Temple's inequality by Wick ordering in two dimensions

(a) A particle in two dimensions has H = −∇² + V with V = x⁴/10 + y⁴/4 + x²y/10 + y² (ħ²/2m = 1). E₀ is its lowest energy. Enclose E₀ from the mean and variance of H in a Gaussian.
(b) As in (a), with V = x⁴/10 + y⁴/4 + x²y/4 + y².

Bounds are rounded outwards (lower ones down, upper ones up), and energy variances are rounded up. Gaps and percentages come from the rounded numbers as printed.

(a) The ground state is unchanged by every reversal of coordinates that keeps V; let E₁ be the next such level. With V₀ = x²/4 + y²,
  V − V₀ = (1/10)(x² + y/2 − 5/4)² + (1/4)(y² − 2/3)² + (37/120)(y + 15/74)² − 373/1332
V₀'s first such excited state is the one that grows as x² times its Gaussian, at 1/2 + 1 + 1 + 1 = 7/2, so E₁ ≥ 7/2 − 373/1332 > 16/5 = ρ. If E₁ ≥ ρ, then (H − E₀)(H − ρ) ≥ 0, so a state of mean energy η < ρ and variance σ² gives Temple's bounds η − σ²/(ρ − η) ≤ E₀ ≤ η.

If a Gaussian φ² gives x the variance α, the Wick powers :x²: = x² − α, :x³: = x³ − 3αx and :x⁴: = x⁴ − 6αx² + 3α² are orthogonal, with ⟨(:xⁿ:)²⟩ = n!αⁿ. Mixed powers are their products. In them, the constant term of Hφ/φ is η and the rest gives σ².

Take φ = e^(−x²/2 − 3y²/4), with variances (1/2, 1/3). Then
  Hφ/φ = x⁴/10 + y⁴/4 + x²y/10 − x² − 5y²/4 + 5/2
    = (1/10):x⁴: + (1/4):y⁴: + (1/10):x²y: − (7/10):x²: − (3/4):y²: + (1/20):y: + 209/120
  σ² = (1/10)²(3/2) + (1/4)²(8/27) + (1/10)²(1/6) + (7/10)²(1/2) + (3/4)²(2/9) + (1/20)²(1/3) ≤ 0.407
with 60% of that from :x²:. So η = 209/120 and E₀ ≥ 209/120 − 0.407/(16/5 − 209/120) > 1.462.

Take φ = e^(−3x²/8 − 5y²/8), with variances (2/3, 2/5). Then
  Hφ/φ = x⁴/10 + y⁴/4 + x²y/10 − 9x²/16 − 9y²/16 + 2
    = (1/10):x⁴: + (1/4):y⁴: + (1/10):x²y: − (13/80):x²: + (3/80):y²: + (1/15):y: + 124/75
  σ² = (1/10)²(128/27) + (1/4)²(384/625) + (1/10)²(16/45) + (13/80)²(8/9) + (3/80)²(8/25) + (1/15)²(2/5) ≤ 0.116
with 41% of that from :x⁴:. So η = 124/75 and E₀ ≥ 124/75 − 0.116/(16/5 − 124/75) = 947/600 > 1.578.

So 1.578 ≤ E₀ ≤ 1.654, a gap of 4.7% of the zero-point energy. Numerically (uncertified) E₀ ≈ 1.6323. On the same scale the lower bounds 1.462 and 1.578 miss it by 10% and 3.3%, and the upper bounds 1.742 and 1.654 by 6.7% and 1.3%.

(b) With V₀ = x²/4 + y²,
  V − V₀ = (1/10)(x² + 5y/4 − 5/4)² + (1/4)(y² − 1)² + (11/32)(y + 5/11)² − 21/44
V₀'s first such excited state is the one that grows as x² times its Gaussian, at 1/2 + 1 + 1 + 1 = 7/2, so E₁ ≥ 7/2 − 21/44 > 3 = ρ.

Take φ = e^(−x²/2 − y²/2), with variances (1/2, 1/2). Then
  Hφ/φ = x⁴/10 + y⁴/4 + x²y/4 − x² + 2
    = (1/10):x⁴: + (1/4):y⁴: + (1/4):x²y: − (7/10):x²: + (3/4):y²: + (1/8):y: + 141/80
  σ² = (1/10)²(3/2) + (1/4)²(3/2) + (1/4)²(1/4) + (7/10)²(1/2) + (3/4)²(1/2) + (1/8)²(1/2) ≤ 0.659
with 43% of that from :y²:. So η = 141/80 and E₀ ≥ 141/80 − 0.659/(3 − 141/80) = 48707/39600 > 1.229.

Take φ = e^(−3x²/8 − 5y²/8), with variances (2/3, 2/5). Then
  Hφ/φ = x⁴/10 + y⁴/4 + x²y/4 − 9x²/16 − 9y²/16 + 2
    = (1/10):x⁴: + (1/4):y⁴: + (1/4):x²y: − (13/80):x²: + (3/80):y²: + (1/6):y: + 124/75
  σ² = (1/10)²(128/27) + (1/4)²(384/625) + (1/4)²(16/45) + (13/80)²(8/9) + (3/80)²(8/25) + (1/6)²(2/5) ≤ 0.144
with 33% of that from :x⁴:. So η = 124/75 and E₀ ≥ 124/75 − 0.144/(3 − 124/75) = 11714/7575 > 1.546.

So 1.546 ≤ E₀ ≤ 1.654, a gap of 6.7% of the zero-point energy. Numerically (uncertified) E₀ ≈ 1.6230. On the same scale the lower bounds 1.229 and 1.546 miss it by 24% and 4.7%, and the upper bounds 1.763 and 1.654 by 8.6% and 1.9%.